A moment hierarchy for spins 1 on a fullerene cage of 12 pentagons and 4 hexagons

All 28 sites have spin s = 1. H = Σ J Sᵢ·Sⱼ over 42 bonds:
J = 1 on the path 1–2–…–28, 1–8, 1–11, 2–6, 3–13, 4–15, 5–17, 7–19, 9–20, 10–27, 12–26, 14–25, 16–23, 18–22, 21–28, 24–28
It has 2.3×10¹³ states and 24 site symmetries. Enclose its ground-state energy E₀.

Bounds are rounded outwards (lower ones down, upper ones up). Gaps and percentages come from the printed bounds.

Luttinger–Tisza. As a matrix, J + diag(μ) ⪰ 0 for μ = 2.56 on {1,3,5,7,9,12,15,18,21,23,25,27}, 2.34 on {2,6,10,11,13,14,16,17,19,20,24,28} and 2.23 on {4,8,22,26}. Then H + ½Σ μSᵢ² is a sum of squares, and E₀ ≥ −½Σ μ s(s+1) = −½(12×2.56×2 + 12×2.34×2 + 4×2.23×2) ≥ −67.720. With s² instead, unentangled states have ⟨H⟩ ≥ −33.860.

Or split H into solvable pieces and their symmetry images, and add up the minima. S(A) sums the spins on the sites A:
  0.5 S₁·S(2,8,11) ≥ −0.5×1×(3 + 1) = −2 [12 images]
  0.5 S₂·S(1,3,6) ≥ −0.5×1×(3 + 1) = −2 [12 images]
  0.5 S₄·S(3,5,15) ≥ −0.5×1×(3 + 1) = −2; likewise S₈·S(1,7,9), S₂₂·S(18,21,23) and S₂₆·S(12,25,27)
Pairs in several pieces get their full J: 2×0.5 = 1 on 1–2, 1–8, 2–6 (and pairs equivalent by symmetry). So E₀ ≥ −12×2 − 12×2 − 4×2 = −56. Luttinger–Tisza's optimum would make 0.5 S₁·S(2,8,11) ≈ −2.55, below its minimum.

Singlets on 1–11, 2–3, 4–15, 5–6, 7–8, 9–10, 12–26, 13–14, 16–17, 18–19, 20–21, 22–23, 24–25, 27–28 give E₀ ≤ −14×2 = −28.

Matrix-product states of spin 0 keeping 10, 30, 100 and 300 multiplets (97 s) certify E₀ ≤ −41.458, −43.079, −43.962 and −44.212. From below, minimize ⟨H⟩ over moments that obey ⟨O†O⟩ ≥ 0 for O in a growing span of operators, and two commutator conditions that any ground state meets. Quadratics are Sᵢ·Sⱼ, Sᵢ×Sⱼ and the symmetric traceless tensors SᵢᵃSⱼᵇ (also with i = j). Gaps are relative to the best trial energy, −44.212:
  the identity and the 28 spins, which is Luttinger–Tisza with the best μ (24 moments, <0.1 s): E₀ ≥ −67.489, gap 53%
  + quadratics on the 42 bonds (221 moments, 0.1 s): E₀ ≥ −48.267, gap 9.2%
  + quadratics on 126 pairs within distance 2 (1065 moments, 2 s): E₀ ≥ −47.844, gap 8.2%
  + ⟨[H, Sᵢ·Sⱼ×Sₖ]⟩ = 0 on connected sites (1065 moments, 3 s): no gain at this precision
  + ⟨[O†, [H, O]]⟩ ≥ 0 on bonds (1065 moments, 3 s): E₀ ≥ −47.738, gap 8.0%
  + Sᵢ(Sⱼ·Sₖ) and Sᵢ·Sⱼ×Sₖ on connected sites (4088 moments, 28 s): E₀ ≥ −46.162, gap 4.4%
So −1.6487 ≤ E₀/28 ≤ −1.5790. Entanglement gains at least −33.86 + 44.212 = 10.352, and the enclosure's width, 1.95, is 19% of that.

The quadratics gain 19.645 in reaching −47.844. That bound falls to −49.259 (7% of the gain lost) without Sᵢ·Sⱼ, falls to −58.952 (57% of the gain lost) without Sᵢ×Sⱼ and falls to −47.853 (under 1% of the gain lost) without the tensors.

Uncertified mean ⟨Sᵢ·Sⱼ⟩ in the last relaxation (trial state in brackets), for 174 of the 378 pairs:
  distance 1: −1.188 (−1.127) on 24 pairs like 1–2, −1.021 (−0.999) on 12 pairs like 1–8, −0.898 (−0.863) on 6 pairs like 2–6
  distance 2: 0.779 (0.790) on 12 pairs like 1–3, 0.219 (0.159) on 24 pairs like 1–6, 0.259 (0.289) on 12 pairs like 1–7, 0.359 (0.352) on 24 pairs like 2–4
  distance 3: −0.508 (−0.543) on 24 pairs like 1–4
  distance 4: 0.178 (0.086) on 12 pairs like 1–14
  distance 5: −0.094 (−0.132) on 24 pairs like 1–16
The pieces' gap of 27% arises as the trial state's unrounded correlations give 0.5 S₁·S(2,8,11) ≈ −1.63 against −2, 0.5 S₂·S(1,3,6) ≈ −1.56 against −2 and 0.5 S₄·S(3,5,15) ≈ −1.50 against −2.

With ⟨H⟩ at most the trial energy, quadratics and commutators certify that in any ground state ⟨Sᵢ·Sⱼ⟩, averaged over the 6 pairs like 2–6, is in [−1.547, 0.187], which leaves its sign open. Likewise S(S+1) ≤ 43, so the total spin is at most 6.